A four-state model of the H–B midpoint density in iminoborane, bounded by hand

Iminoborane, HBNH, is linear, in the order H–B–N–H′ along z. It has B–H = 1.18 Å, B–N = 1.24 Å and N–H′ = 1.00 Å. Take the Coulomb Hamiltonian Ĥ of 8 electrons (6 more are frozen) in 8 orbitals: 4σ² 5σ² 1π⁴ of Hartree–Fock (RHF) in cc-pVDZ, and the lowest 4 of the 5 virtual combinations closest to the STO-3G space. A is the H–B midpoint density, the density of all electrons halfway between those nuclei (in a₀⁻³).

Keep only the RHF determinant Φ and the normalized parts 1π² → 2π² of ĤΦ, 5σ → 7σ of AΦ and 4σ 1π → 2π 7σ of ĤΦ. In that order, rounding defines a finite model. With rows separated by semicolons, the energy above Φ's, in 0.01 Eh, is
H = [0, 24, 0, 9; 24, 129, 0, 9; 0, 0, 100, −8; 9, 9, −8, 173],
and A = 0.18656 + 0.001B, with
B = [0, 0, 51, 0; 0, 0, 0, 0; 51, 0, −76, 0; 0, 0, 0, 12].
Enclose ⟨B⟩ in the lowest eigenvector ψ of H, whose eigenvalue is E₀. Bounds are rounded outwards.

The bounds on s² and 2sΔ, and the second proof's energy U, are rounded up before they are used. Widths and the percentage come from the printed numbers.

Without its first row and column, H has Gershgorin discs that start at 129 − 9 = 120, 100 − 8 = 92 and 173 − 9 − 8 = 156. By interlacing, its second eigenvalue is at least β = 92. The discs of B give −127 ≤ B ≤ 51. A trial vector with mean energy U and variance σ² is within an angle of ψ whose sine s obeys s² ≤ σ²/(σ² + (β − U)²). If B has mean b and variance Δ² in it, splitting ψ along and across it gives b − 2sΔ − s²(b + 127) ≤ ⟨B⟩ ≤ b + 2sΔ + s²(51 − b).

Φ itself has U = b = 0, σ² = 24² + 9² = 657 and Δ² = 51² = 2601. So s² ≤ 657/(657 + 92²) ≈ 0.0721, 2sΔ ≤ 27.4, and ⟨B⟩ lies in [−37, 32].

First-order perturbation theory gives (1, −24/129, 0/100, −9/173), and 20 times that rounds to v = (20, −4, 0, −1). Then v·v = 417, Hv = (−105, −45, 8, −29) and Bv = (0, 0, 1020, −12), so U = −1891/417 ≈ −4.5348, σ² = 13955/417 − U² ≈ 12.901, b = 12/417 ≈ 0.029 and Δ² = 1040544/417 − b² ≈ 2495. So s² ≤ 12.901/(12.901 + 96.535²) ≈ 0.00139, 2sΔ ≤ 3.73, and ⟨B⟩ lies in [−3.9, 3.9].

Correcting each entry but the first by its residual over H_ii − U gives (20, −4 + 63.1/133.5, −8/104.5, −1 + 33.5/177.5), and 5 times that rounds to v = (100, −18, 0, −4). Then v·v = 10340, Hv = (−468, 42, 32, 46) and Bv = (0, 0, 5100, −48), so U = −47740/10340 ≈ −4.617021, σ² = 223928/10340 − U² ≈ 0.33959, b = 192/10340 ≈ 0.019 and Δ² = 26012304/10340 − b² ≈ 2516. So s² ≤ 0.33959/(0.33959 + 96.617²) ≈ 3.64×10⁻⁵, 2sΔ ≤ 0.606, and ⟨B⟩ lies in [−0.6, 0.7].

A second proof needs no gap. If H + λB − L is positive, its mean in ψ gives λ⟨B⟩ ≥ L − E₀ ≥ L − U, with U = −4.617 from the last v. Each L is just under the lowest eigenvalue of H + λB, found numerically, at the best of 12 round λ of each sign. For λ = 0.01 and L = −4.6253 that matrix is [4.6253, 24, 0.51, 9; 24, 133.6253, 0, 9; 0.51, 0, 103.8653, −8; 9, 9, −8, 177.7453]. Eliminating from the last row up, exactly but shown rounded, leaves [4.16959, 23.54429, 0.91507; 23.54429, 133.16959, 0.40507; 0.91507, 0.40507, 103.50523], then [4.1615, 23.54071; 23.54071, 133.16801], and finally 4.1615 − 23.54071²/133.16801 ≈ 0.0001. All pivots are positive, so ⟨B⟩ ≥ (−4.6253 + 4.617)/0.01 = −0.83.

For λ = −0.01 and L = −4.6193 that matrix is [4.6193, 24, −0.51, 9; 24, 133.6193, 0, 9; −0.51, 0, 105.3793, −8; 9, 9, −8, 177.4993]. Eliminating from the last row up, exactly but shown rounded, leaves [4.16296, 23.54366, −0.10436; 23.54366, 133.16296, 0.40564; −0.10436, 0.40564, 105.01874], then [4.16286, 23.54406; 23.54406, 133.16139], and finally 4.16286 − 23.54406²/133.16139 ≈ 7×10⁻⁵. All pivots are positive, so ⟨B⟩ ≤ (−4.6193 + 4.617)/(−0.01) = 0.23.

The second proof's interval is 1.2 times narrower than the first proof's best. Together they put ⟨B⟩ in [−0.6, 0.23], and this model's ⟨A⟩ in [0.18596, 0.18679] a₀⁻³. Diagonalization (uncertified) gives E₀ = −4.6198, a second eigenvalue of 99.1 against β = 92, and ⟨B⟩ = −0.296, of whose size the width is 280%. With all ¹A₁ states of these orbitals, ⟨A⟩ would be 0.1851; the bounds cover neither the truncation nor the rounding.